Weighted clusters for the spin-1/2 XXZ model on the face-centred cubic lattice, Δ = 2

Spins 1/2 sit on the infinite face-centred cubic lattice. Its 3D cell has one site (A), and A(1,0,0) is A shifted by (1,0,0) cells. Each cell's six bonds are equivalent, with J = 1: A–A(1,0,0), A–A(0,1,0), A–A(0,0,1), A–A(1,−1,0), A–A(1,0,1), A–A(0,1,1).
H = Σ J (SˣᵢSˣⱼ + SʸᵢSʸⱼ + Δ SᶻᵢSᶻⱼ) counts each bond once, with Δ = 2 and ħ = 1. Bound the ground-state energy per site, e.

Bounds are rounded outwards (lower ones down, upper ones up), and a tiny safety margin can shift even round values. Gaps and percentages come from the printed numbers.

Let t be the mean of ⟨SˣSˣ + SʸSʸ⟩ over the bonds and z that of ⟨SᶻSᶻ⟩ over the bonds. Then e = 6t + 12z. One bond splits by its total Sᶻ, with levels −1, 0, 0.5. Term by term, e ≥ −6 × 1 = −6.0000.

Any state bounds e from above. These repeat a unit along the given cell vectors, perhaps with commuting or disjoint gates on top, so that interval arithmetic can evaluate them on the infinite lattice.
optimized unit | repeated by | e ≤
two unentangled spins | (1,0,0) (1,−1,1) (0,1,1) | −1 + 10⁻⁶
two spins with 12 commuting gates exp(−iθSᶻSᶻ), one a bond, in local axes | (1,0,0) (1,−1,1) (0,1,1) | −1.1175
one 16-site cluster | (3,0,1) (1,−2,1) (0,2,2) | −1.0707
one 16-site cluster joined by four 4-site gates | (3,0,1) (1,−2,1) (0,2,2) | −1.0986

For Anderson's cluster bound, spread one cell's total couplings, 6 for t and 12 for z, over the matching terms in a cluster, to make an operator W. Averaged over its symmetry copies, ⟨W⟩ = e in the ground state, so e ≥ λ for its lowest eigenvalue λ. The weights can be tuned, and other terms added with weights that cancel over equivalent places, since neither changes that average. These are six of 49 clusters tried with tuned weights, each the best trade-off of bound and simplicity in its size range, except II, picked as a weaker contrast:
I, a triangle with two of its 22 neighbours: A, A(1,0,0), A(0,0,−1), A(0,1,0), A(0,−1,−1)
II, a square with two of its 26 neighbours: A, A(1,0,0), A(1,1,1), A(0,1,1), A(0,1,0), A(1,0,1)
III, a triangle with one of its 22 neighbours and three further sites: A, A(1,0,0), A(0,0,−1), A(0,1,0), A(0,2,0), A(−1,2,0), A(0,2,1)
IV, a triangle with six of its 22 neighbours: A, A(1,0,0), A(0,0,−1), A(0,1,0), A(0,−1,−1), A(1,−1,0), A(1,−1,−1), A(1,0,1), A(1,0,−1)
V, A with eleven of its twelve neighbours: A, A(−1,0,0), A(0,1,1), A(0,−1,−1), A(0,−1,0), A(0,0,1), A(−1,1,0), A(−1,0,−1), A(0,1,0), A(0,0,−1), A(1,−1,0), A(1,0,1)
VI, A with its twelve neighbours: A, A(1,0,0), A(−1,0,0), A(0,1,0), A(0,−1,0), A(0,0,1), A(0,0,−1), A(1,−1,0), A(−1,1,0), A(1,0,1), A(−1,0,−1), A(0,1,1), A(0,−1,−1)

The table has certified lower bounds on e, with the number of free weights in brackets. The gap is from a row's best bound to the best trial state's energy, relative to that energy's magnitude, 1.1175.
cluster | sites | bonds | equal weights | tuned weights | added pair terms | added four-site terms | gap | seconds
I | 5 | 8 | −2.0500 | −1.7648 (8) | none free | −1.6178 (14) | 45% | 0.1
II | 6 | 12 | −2.0001 | none free | none free | none free | 79% | 0.2
III | 7 | 12 | −1.6831 | −1.5213 (2) | none free | −1.5210 (3) | 36% | 0.4
IV | 9 | 21 | −1.5929 | −1.4078 (22) | −1.3968 (34) | not run | 25% | 0.8
V | 12 | 31 | −1.4899 | −1.2774 (18) | −1.2761 (36) | not run | 14% | 4
VI | 13 | 36 | −1.3633 | −1.2508 (2) | none free | not run | 12% | 1
On VI, tuned weights close 46% of the gap from −1.3633 and added pair terms none. The 5 sites of I beat the 6 of II by 0.3823.

Number the sites of III from 1 to 7. Each row's terms share its weight evenly.
for | terms | equal weight | mean in a ground state of that W | tuned weight
t | 1–2, 1–3, 2–3, 5–6, 5–7, 6–7 | 3 | −0.167 | 1.32
t | 1–4, 2–4, 3–4, 4–5, 4–6, 4–7 | 3 | −0.096 | 4.68
z | 1–2, 1–3, 2–3, 5–6, 5–7, 6–7 | 6 | −0.083 | 3.5
z | 1–4, 2–4, 3–4, 4–5, 4–6, 4–7 | 6 | −0.066 | 8.5
Equal weights let t be −0.167 on 1–2 but −0.096 on the equivalent 1–4. Tuning gives these two terms the weights 0.22 and 0.78, and both means become −0.116 in a mixture of the tuned W's lowest states. For total Sᶻ = 1/2, 3/2, 5/2, 7/2, W's lowest levels are −1.5213, −1.5209, −1.5150, 3.0000. With these rounded weights, interval Cholesky factorization proves W ≥ −1.5213, so e ≥ −1.5213.

The best lower bound is the table's entry for VI with tuned weights, whose certificate isn't printed. So −1.2508 ≤ e ≤ −1.1175, which is 0.1175 to 0.2508 below the unentangled state's −1. Diagonalizing 15 sites with periods (2,1,1) (2,−2,1) (1,−2,−2) gives an uncertified −0.8005, which the upper bound rules out for the infinite lattice.
uncertified mean | optimum of cluster VI | best trial state | difference × coefficient in e
t | −0.0691 | −0.0328 | 0.2178
z | −0.0697 | −0.0767 | −0.0840
The last column adds up to 0.1338, which differs from cluster VI's gap of 0.1333 owing to rounding.

Retuning cluster V, without added terms, at other values of Δ gives these bounds, beside its uncertified means:
Δ | e ≥ | t | z
0.5 | −0.7748 | −0.11 | −0.04
1 | −0.9065 | −0.10 | −0.05
1.5 | −1.0786 | −0.09 | −0.06
2.5 | −1.4907 | −0.07 | −0.07
3 | −1.7130 | −0.06 | −0.08
4 | −2.1737 | −0.05 | −0.08
Used as a trial state at another Δ, the original ground state has energy e + (6z)(Δ − 2), which can't be below that row's bound. Since e ≤ −1.1175, Δ = 4 gives z ≥ (−2.1737 + 1.1175)/12 ≥ −0.089 and Δ = 0.5 gives z ≤ (−0.7748 + 1.1175)/(−9) ≤ −0.038.